A ladder of bounds on the lowest ¹A₁, ³B₂ and ¹B₂ levels of Be₂Li⁹⁺ (equilateral triangle, R = 0.8 bohr)

Two electrons move in the continuum around fixed nuclei: Be(1), Be(2) and Li form an equilateral triangle of side R, where R = 0.8. In atomic units Ĥ = h₁ + h₂ + 1/r₁₂, with h = −∇²/2 − 4/r_Be(1) − 4/r_Be(2) − 3/r_Li. Energies omit the nuclear repulsion, 2·12/0.8 + 16/0.8 = 50. The point group is C2v, with Be(1) at (0, 0.40, −0.19), Be(2) at (0, −0.40, −0.19) and Li at (0, 0, 0.50). In each of the sectors ¹A₁ (totally symmetric), ³B₂ (transforming like y) and ¹B₂, the levels are E₀ ≤ E₁ ≤ …, with each multiplet counted once. Enclose E₀.

Bounds are rounded outwards (lower ones and ρ down, upper ones up). Percentage gaps come from the printed numbers.

The simplest bound unites the centres. With the hydrogen-like g_A = −∇²/2 − 11/r_A, h = (4/11)g_Be(1) + (4/11)g_Be(2) + (3/11)g_Li, so dropping the repulsion and filling each g's shells gives at least −121 for singlets (1s²) and −75.625 for triplets (1s 2s). The states of h below −2.89 are counted by the eigenvalues above 1 of its Birman–Schwinger kernel. Expanding that in 1950 Sturmians, with a bound on the rest, shows that eigenvalue number 30 is at most 0.966, so there are only 29: 12×a₁ + 7×b₂ + 7×b₁ + 3×a₂. Gaussian orbitals |i⟩ approximate those, and 5×a₁ + 3×b₂ + a₂ + b₁ more allow for correlation. Bounds on their residuals prove h ≥ Σ eᵢ|i⟩⟨i| − 2.89(1 − P), where P projects on all 39. These are the main ones used below, with their radius about the centre of charge, their mean inverse distance from each kind of centre (which shows where they sit) and their e:

orbital | √⟨r²⟩ | ⟨1/r_Be(1)⟩ | ⟨1/r_Li⟩ | e
1a₁ | 0.507 | 2.56 | 1.65 | −18.432
1b₂ | 0.602 | 2.86 | 1.25 | −14.922
2a₁ | 0.665 | 1.53 | 3.15 | −12.852
3a₁ | 1.1 | 1.16 | 1.02 | −7.710
2b₂ | 1.0 | 1.20 | 1.32 | −7.141
3b₂ | 1.4 | 1.06 | 0.76 | −6.042

¹A₁ has 17·18/2 (a₁⊗a₁) + 10·11/2 (b₂⊗b₂) + 8·9/2 (b₁⊗b₁) + 4·5/2 (a₂⊗a₂) = 254 configurations. ³B₂ has 17·10 (a₁⊗b₂) + 8·4 (b₁⊗a₂) = 202 configurations. ¹B₂ has 17·10 (a₁⊗b₂) + 8·4 (b₁⊗a₂) = 202 configurations. Without repulsion a configuration has its bare energy, the sum of its e. A state with an electron outside P is only known to lie above −18.432 − 2.89 = −21.322, a ceiling on every bound from these orbitals. Bazley's projection restores part of the repulsion: by Cauchy–Schwarz, 1/r₁₂ is at least the operator that is (Q r₁₂ Q)⁻¹ on a set Q of configurations and 0 elsewhere, so that replacement lowers every level.

Alone in Q, a configuration is lifted by 1/⟨r₁₂⟩, which is less than its true ⟨1/r₁₂⟩, while the others stay at their bare energies. The lowest few are:

sector | configuration | bare | ⟨r₁₂⟩ | bare + 1/⟨r₁₂⟩ | ⟨1/r₁₂⟩
¹A₁ | (1a₁)² | −18.432 − 18.432 = −36.864 | 0.6467 | −35.32 | 2.03
¹A₁ | 1a₁ 2a₁ | −18.432 − 12.852 = −31.284 | 0.7218 | −29.90 | 1.82
¹A₁ | (1b₂)² | −14.922 − 14.922 = −29.844 | 0.7343 | −28.48 | 2.00
¹A₁ | 1a₁ 3a₁ | −18.432 − 7.710 = −26.142 | 1.117 | −25.25 | 1.24
³B₂ | 1a₁ 1b₂ | −18.432 − 14.922 = −33.354 | 0.8722 | −32.21 | 1.28
³B₂ | 1b₂ 2a₁ | −14.922 − 12.852 = −27.774 | 0.9136 | −26.68 | 1.23
³B₂ | 1a₁ 2b₂ | −18.432 − 7.141 = −25.573 | 1.101 | −24.66 | 1.07
³B₂ | 1a₁ 3b₂ | −18.432 − 6.042 = −24.474 | 1.339 | −23.73 | 0.892
¹B₂ | 1a₁ 1b₂ | −18.432 − 14.922 = −33.354 | 0.5304 | −31.47 | 2.56
¹B₂ | 1b₂ 2a₁ | −14.922 − 12.852 = −27.774 | 0.8673 | −26.62 | 1.49
¹B₂ | 1a₁ 2b₂ | −18.432 − 7.141 = −25.573 | 1.085 | −24.65 | 1.20
¹B₂ | 1a₁ 3b₂ | −18.432 − 6.042 = −24.474 | 1.331 | −23.72 | 0.993

With Q made of all configurations of the lowest orbitals (35 s in all), each sector's first two levels are bounded as follows:

orbitals | size of Q in ¹A₁ | E₀ ≥ | E₁ ≥ | size of Q in ³B₂ | E₀ ≥ | E₁ ≥ | size of Q in ¹B₂ | E₀ ≥ | E₁ ≥
1 | 1 | −35.318 | −31.284 | 0 | −33.354 | −27.774 | 0 | −33.354 | −27.774
2 | 2 | −35.238 | −31.284 | 1 | −32.208 | −27.774 | 1 | −31.469 | −27.774
3 | 4 | −35.208 | −29.858 | 2 | −32.208 | −26.680 | 2 | −31.430 | −26.577
4 | 5 | −35.200 | −29.857 | 2 | −32.208 | −26.680 | 2 | −31.430 | −26.577
6 | 12 | −35.158 | −29.845 | 4 | −32.174 | −26.678 | 4 | −31.402 | −26.571
9 | 20 | −35.154 | −29.827 | 11 | −32.167 | −26.667 | 11 | −31.370 | −26.544
13 | 34 | −35.140 | −29.789 | 21 | −32.159 | −26.639 | 21 | −31.335 | −26.518
29 | 140 | −35.122 | −29.768 | 105 | −32.145 | −26.626 | 105 | −31.305 | −26.498
34 | 199 | −35.078 | −29.747 | 156 | −32.118 | −26.608 | 156 | −31.246 | −26.460
39 | 254 | −35.044 | −29.681 | 202 | −32.101 | −26.576 | 202 | −31.139 | −26.412

For a normalized ψ of K symmetrized correlated Gaussians, λ = ⟨Ĥ⟩ is an upper bound and r = (Ĥ − λ)ψ is the residual. If λ < ρ ≤ E₁, then (Ĥ − E₀)(Ĥ − ρ) ≥ 0, which gives Temple's E₀ ≥ λ − ‖r‖²/(ρ − λ). Even with half its kinetic energy, h is certified to stay above −27. So with T the electrons' kinetic energy and any s > 0, Ĥ + c ≥ (T + s)/2 for c = 54 + s/2. Dividing the product by Ĥ + c discounts the residual's short wavelengths, and gives the weighted bound E₀ ≥ λ − μ(ρ + c)/(ρ − λ) for a certified μ ≥ 2⟨r|(T + s)⁻¹|r⟩. Both norms are rounded up far enough to cover the rounding of λ.

¹A₁ has ρ = −29.681, s = 10 and c = 59:

K | λ | ‖r‖² | μ | Temple's bound | weighted bound | seconds
4 | −34.618 | 102 | 0.596 | −55.3 | −38.158 | 0.1
8 | −34.830 | 53.1 | 0.190 | −45.2 | −35.912 | 0.2
16 | −34.899 | 38.1 | 0.0395 | −42.21 | −35.121 | 0.5
32 | −34.9131 | 16.8 | 0.00707 | −38.13 | −34.9528 | 1.4
64 | −34.91564 | 7.69 | 0.000834 | −36.39 | −34.92032 | 4.1
128 | −34.915938 | 3.29 | 8.60×10⁻⁵ | −35.545 | −34.916420 | 14
256 | −34.9159661 | 1.32 | 1.30×10⁻⁵ | −35.169 | −34.9160390 | 44

In the last row ρ − λ = 5.2349661, so the weighted bound subtracts 1.30×10⁻⁵·29.319/5.2349661 ≤ 0.0000729.

³B₂ has ρ = −26.576, s = 10 and c = 59:

K | λ | ‖r‖² | μ | Temple's bound | weighted bound | seconds
4 | −31.841 | 103 | 0.378 | −51.5 | −34.169 | 0.1
8 | −31.982 | 70.7 | 0.125 | −45.1 | −32.732 | 0.3
16 | −32.030 | 40.1 | 0.0283 | −39.39 | −32.199 | 0.6
32 | −32.0407 | 18.3 | 0.00410 | −35.39 | −32.0651 | 1.3
64 | −32.04219 | 6.72 | 0.000452 | −33.28 | −32.04488 | 3.6
128 | −32.042350 | 2.60 | 4.78×10⁻⁵ | −32.518 | −32.042634 | 10
256 | −32.0423655 | 1.16 | 8.19×10⁻⁶ | −32.255 | −32.0424141 | 38

In the last row ρ − λ = 5.4663655, so the weighted bound subtracts 8.19×10⁻⁶·32.424/5.4663655 ≤ 0.0000486.

¹B₂ has ρ = −26.412, s = 10 and c = 59:

K | λ | ‖r‖² | μ | Temple's bound | weighted bound | seconds
4 | −30.668 | 97.1 | 0.424 | −53.5 | −33.915 | 0.09
8 | −30.822 | 72.5 | 0.173 | −47.3 | −32.101 | 0.2
16 | −30.886 | 37.4 | 0.0429 | −39.25 | −31.199 | 0.5
32 | −30.9020 | 23.3 | 0.00727 | −36.10 | −30.9548 | 1.0
64 | −30.90466 | 6.84 | 0.000805 | −32.43 | −30.91050 | 3.5
128 | −30.904958 | 3.10 | 7.85×10⁻⁵ | −31.595 | −30.905528 | 13
256 | −30.9049846 | 1.29 | 1.16×10⁻⁵ | −31.193 | −30.9050688 | 43

In the last row ρ − λ = 4.4929846, so the weighted bound subtracts 1.16×10⁻⁵·32.588/4.4929846 ≤ 0.0000842.

Here are the lower bounds together. In brackets is each one's gap to the best upper bound, relative to the ionization energy (the ion's ground energy, from a separate trial function, less this level's upper bound: −18.415 + 34.915 = 16.500 for ¹A₁, −18.415 + 32.042 = 13.627 for ³B₂, −18.415 + 30.904 = 12.489 for ¹B₂).

method | ¹A₁ | ³B₂ | ¹B₂
united centres | −121 (522%) | −75.625 (320%) | −121 (721%)
bare | −36.864 (12%) | −33.354 (9.6%) | −33.354 (20%)
Bazley, one configuration | −35.318 (2.4%) | −32.208 (1.2%) | −31.469 (4.5%)
Bazley, 39 orbitals | −35.044 (0.78%) | −32.101 (0.43%) | −31.139 (1.9%)
Temple | −35.169 (1.5%) | −32.255 (1.6%) | −31.193 (2.3%)
weighted | −34.9160390 (0.00044%) | −32.0424141 (0.00036%) | −30.9050688 (0.00067%)
E₀ ∈ | [−34.9160390, −34.9159661] | [−32.0424141, −32.0423655] | [−30.9050688, −30.9049846]

³B₂ − ¹A₁ is in [2.8735520, 2.8736735], and the first row whose bound on ³B₂ proves that order is "bare". ¹B₂ − ¹A₁ is in [4.0108973, 4.0110544], and the first row whose bound on ¹B₂ proves that order is "bare". Adding 50 for the centres puts ¹A₁ above 15.083, at least 31.083 above separated ground-state Be³⁺ + Be³⁺ + Li³⁺ (−8 − 8 = −16). Adding 50 for the centres puts ³B₂ above 17.957, at least 33.957 above separated ground-state Be³⁺ + Be³⁺ + Li³⁺. The lowest triplet is ³B₂, as the same methods give ³A₁ ≥ −30.052, ³B₁ ≥ −26.751 and ³A₂ ≥ −23.733. The last trial functions have these means, which are not bounds (Σ runs over the electrons, and equivalent centres are averaged):

state | kinetic energy | r₁₂ | 1/r₁₂ | Σ1/r_Be(1) | Σ1/r_Li
¹A₁ | 13.349 | 0.702 | 1.811 | 5.010 | 3.333
³B₂ | 18.321 | 0.891 | 1.253 | 5.371 | 2.882
¹B₂ | 16.866 | 0.593 | 2.259 | 5.113 | 3.043